Building the Kantorovich potential of three dipoles on 9 sites of a square lattice

A finite lattice model has three dipoles, at most one per site. The sites are A (1,0), B (0,1), C (1,1), D (2,1), E (0,2), F (1,2), G (2,2), H (3,2), J (0,3):

    A
  B C D
  E F G H
  J

The dipolar pair energy 216/r³ is rounded to w = 216, 76, 27, 19, 10, 8, 7 at squared distances r² = 1, 2, 4, 5, 8, 9, 10. The mean occupations are ρ = A 0.2, B 0.2, C 0.8, D 0.2, E 0.4, F 0.3, G 0.2, H 0.1, J 0.6. A plan is a mixture of configurations (lists of occupied sites) with these means, and V is the least mean repulsion of any plan. No quantum state with these occupations has less.

The pair energies are
   B   C   D   E   F   G   H   J
A 76 216  76  19  27  19  10   7
B    216  27 216  76  19   7  27
C        216  76 216  76  19  19
D             19  76 216  76  10
E                216  27   8 216
F                    216  27  76
G                        216  19
H                              7

Given any potential u on the sites, call a configuration's repulsion minus its sum of u its net energy. If c is the lowest of the 84 net energies, averaging gives V ≥ c + Σ u_i ρ_i. Start from the Fermi–Amaldi potential, 2/3 of Σ_{j≠i} w_ij ρ_j, rounded: u = A 152, B 216, C 169, D 187, E 208, F 258, G 147, H 62, J 92. The lowest is BDF, with c = 179 − 216 − 187 − 258 = −482, so V ≥ −482 + 497.6 = 15.6.

If every lowest configuration has at most k dipoles in a set S, but ρ(S) > k, raising u on S by δ gains δ(ρ(S) − k), until a fuller configuration ties. Each step scans many sets for an S with a large gain. It lists the configurations that are lowest, then one that ties with them soonest and its present net energy. A site written twice counts double, and is raised by 2δ.
1. S = C has ρ = 0.8 but gets none from BDF. CEG has 1 there, at 179 − 169 − 208 − 147 = −345, so δ = 137. Now u = (152, 216, 306, 187, 208, 258, 147, 62, 92), c = −482, V ≥ 125.2.
2. S = ACDJ has ρ = 1.8 but gets 1 from BDF, CEG. ADE has 2 there, at 114 − 152 − 187 − 208 = −433, so δ = 49. Now u = (201, 216, 355, 236, 208, 258, 147, 62, 141), c = −531, V ≥ 164.4.
3. S = BCEFJ has ρ = 2.3 but gets at most 2 from ADE, BDF, CEG. BCJ has 3 there, at 262 − 216 − 355 − 141 = −450, so δ = 81. Now u = (201, 297, 436, 236, 289, 339, 147, 62, 222), c = −693, V ≥ 188.7.
4. S = ACD has ρ = 1.2 but gets 1 from BCJ, BDF, CEG. CDE has 2 there, at 311 − 436 − 236 − 289 = −650, so δ = 43. Now u = (244, 297, 479, 279, 289, 339, 147, 62, 222), c = −736, V ≥ 197.3.
5. S = A has ρ = 0.2 but gets none from BCJ, BDF, CDE, CEG. ACJ has 1 there, at 242 − 244 − 479 − 222 = −703, so δ = 33. Now u = (277, 297, 479, 279, 289, 339, 147, 62, 222), c = −736, V ≥ 203.9.
6. S = EFHJ has ρ = 1.4 but gets 1 from ACJ, BCJ, BDF, CDE, CEG. CFJ has 2 there, at 311 − 479 − 339 − 222 = −729, so δ = 7. Now u = (277, 297, 479, 279, 296, 346, 147, 69, 229), c = −743, V ≥ 206.7.
7. S = H has ρ = 0.1 but gets none from ACJ, BCJ, BDF, CDE, CEG, CFJ. CEH has 1 there, at 103 − 479 − 296 − 69 = −741, so δ = 2. Now u = (277, 297, 479, 279, 296, 346, 147, 71, 229), c = −743, V ≥ 206.9.
8. S = DGHJ has ρ = 1.1 but gets 1 from ACJ, BCJ, BDF, CDE, CEG, CEH, CFJ. CDJ has 2 there, at 245 − 479 − 279 − 229 = −742, so δ = 1. Now u = (277, 297, 479, 280, 296, 346, 148, 72, 230), c = −744, V ≥ 207.
9. S = ABDEEFGHJJ has ρ = 3.2 but gets 3 from ACJ, BCJ, BDF, CDE, CDJ, CEG, CEH, CFJ. AFJ has 4 there, at 110 − 277 − 346 − 230 = −743, so δ = 1. Now u = (278, 298, 479, 281, 298, 347, 149, 73, 232), c = −747, V ≥ 207.2.

The lowest configurations can now be mixed into ρ, and such a plan attains the bound:
probability | configuration | repulsion | sum of u
0.2 | AFJ | 27 + 7 + 76 = 110 | 857
0.2 | BCJ | 216 + 27 + 19 = 262 | 1009
0.2 | CEG | 76 + 76 + 27 = 179 | 926
0.1 | CDE | 216 + 76 + 19 = 311 | 1058
0.1 | CDJ | 216 + 19 + 10 = 245 | 992
0.1 | CEH | 76 + 19 + 8 = 103 | 850
0.1 | CFJ | 216 + 19 + 76 = 311 | 1058
Hence V = 0.2·110 + 0.2·262 + 0.2·179 + 0.1·311 + 0.1·245 + 0.1·103 + 0.1·311 = 207.2, which is 165.67 below the mean field, Σ_{i<j} w_ij ρ_i ρ_j = 372.87. Relative to that 165.67, the gap was 116% initially, 26% after step 2, 2.0% after step 5, 0.18% after step 7 and 0.12% after step 8.

A state with this density exceeds V by its mean net energy above c. The next configurations are CGJ (1 above), ABF (3 above), ACE (3 above), ADE (4 above), CHJ (8 above) and ADF (20 above). So any state with this density, quantum or classical, whose repulsion is at most 207.3 has at least 90% of its probability on the ten lowest ones.